Free energy of the spin-½ XYZ model on the medial trellis lattice with two types of bond at T = 12

The infinite medial trellis lattice has sites A to E in each cell (x,y). With a bare letter meaning cell 0, the bonds of type 1 are the translates of A–B, A–B(1,0), A–D(1,−1), A–E(0,−1), B–C, B–C(−1,0), C–D and C–E; those of type 2 are the translates of D–E and D–E(−1,0). Each site has Pauli matrices X, Y, Z, and H is the sum of −XᵢXⱼ − 2 YᵢYⱼ − 3 ZᵢZⱼ over bonds of type 1 and (1/2) XᵢXⱼ + YᵢYⱼ + (3/2) ZᵢZⱼ over bonds of type 2. Bound f = −T ln tr e^(−H/T) per site.

Bounds are rounded outwards (lower ones down, upper ones up). Gaps and their scale Δ come from the printed numbers, and Δ is rounded up.

Cover the lattice with copies of a tile of N sites. The product of their Gibbs states gives Nf ≤ −T ln tr e^(−H_tile/T) + ⟨cut bonds⟩ (Gibbs–Bogoliubov). For a lower bound, put bonds related by H's symmetries in one class, and divide each coupling in the tile by the share of its class that the tiles keep. H is then the mean of that tiling's symmetric images, and as f is concave in H, Nf is at least the scaled tile's free energy.

The tile 1 = A, 2 = B, 3 = C, 4 = D, 5 = E has the trace 2e^(0.92) + 2e^(0.78) + 2e^(0.69) + 2e^(0.52) + 2e^(0.40) + … ≈ 38.317, and the cut bonds average zero, so f ≤ −8.7501. Scaling 1–2, 2–3, 3–4, 3–5, 4–5 by 2 makes the trace 2e^(1.83) + 2e^(1.57) + 2e^(1.37) + 2e^(1.04) + 2e^(0.80) + … ≈ 59.3998, so f ≥ −9.8023.

These are the bounds from the tiles found to keep the most squared coupling, with times that leave out that search.
N | bonds kept | f ≥ | f ≤ | time
5 | 5 of 10 | −9.8023 | −8.7501 | 0.01 s
10 | 14 of 20 | −9.5112 | −8.9133 | 0.5 s

Now order the sites by y, then x, then letter. Give each a shield, a few earlier sites, and let h be its bonds to earlier sites. By strong subadditivity, f is at least the mean over sites of ⟨h⟩ − T[S(site and shield) − S(shield)]. Each term alone is at least −T ln λmax(R), where R is e^(−h/T) traced over the site.
A has the earlier neighbours D(1,−1), E(0,−1), and R has eigenvalues 2.000, 2.124, 2.268, 2.354. Its shield then grows by A(−1,0), C(−1,0).
B has the earlier neighbours A, C(−1,0), A(−1,0), and R has eigenvalues 2.092 (×4), 2.268 (×2), 2.685 (×2). Its shield then grows by E(−1,0).
C has the earlier neighbour B, and R = 2.092. Its shield then grows by A, E(−1,0), D(2,−1).
D has the earlier neighbours C, E(−1,0), and R has eigenvalues 2.033, 2.076, 2.147, 2.215. Its shield then grows by D(−1,0), E(−2,0).
E has the earlier neighbours D, C, and R has eigenvalues 2.033, 2.076, 2.147, 2.215. Its shield then grows by E(−1,0), A.
So −(12/5) ln(2.354 × 2.685 × 2.092 × 2.215 × 2.215) gives f ≥ −10.02. The Markov entropy decomposition instead minimizes that mean over density matrices that agree wherever their images under H's symmetries overlap, with shields grown to k sites. Its gap to the best tiling's f ≤ −8.9133 is given relative to Δ = 0.889, the most that the best lower bound lets f lie below −T ln 2.
k | unknown averages | f ≥ | gap/Δ | time
1 | 42 | −9.4354 | 59% | 0.1 s
2 | 42 | −9.3158 | 45% | 0.1 s
3 | 138 | −9.2728 | 40% | 0.2 s
4 | 564 | −9.2062 | 33% | 0.8 s

These are some uncertified averages in the density matrices that attain those bounds.
average | k = 1 | k = 2 | k = 4
⟨XX⟩ on A, B | 0.017 | 0.030 | 0.037
⟨YY⟩ on A, B | 0.156 | 0.163 | 0.138
⟨ZZ⟩ on A, B | 0.409 | 0.326 | 0.261
⟨XX⟩ on A, D(1,−1) | 0.041 | 0.041 | 0.039
⟨YY⟩ on A, D(1,−1) | 0.129 | 0.129 | 0.126
⟨ZZ⟩ on A, D(1,−1) | 0.194 | 0.194 | 0.211
⟨XX⟩ on D, E | −0.045 | −0.045 | −0.042
⟨YY⟩ on D, E | −0.077 | −0.077 | −0.059
⟨ZZ⟩ on D, E | −0.110 | −0.110 | −0.060

With translations as the only lattice symmetry, k = 3 gives −9.3185. For comparison, the high-temperature series −T ln 2 − (119/10)T⁻¹ + (33/2)T⁻² + (14963/240)T⁻³ is no bound. It is set beside the bounds on f here.
T | k = 3 ≥ | tiles ≤ | series
48 | −33.534 | −33.437 | −33.511
24 | −17.145 | −16.956 | −17.098
12 | −9.273 | −8.913 | −9.159
6 | −5.836 | −5.183 | −5.395
3 | −4.649 | −3.650 | −1.904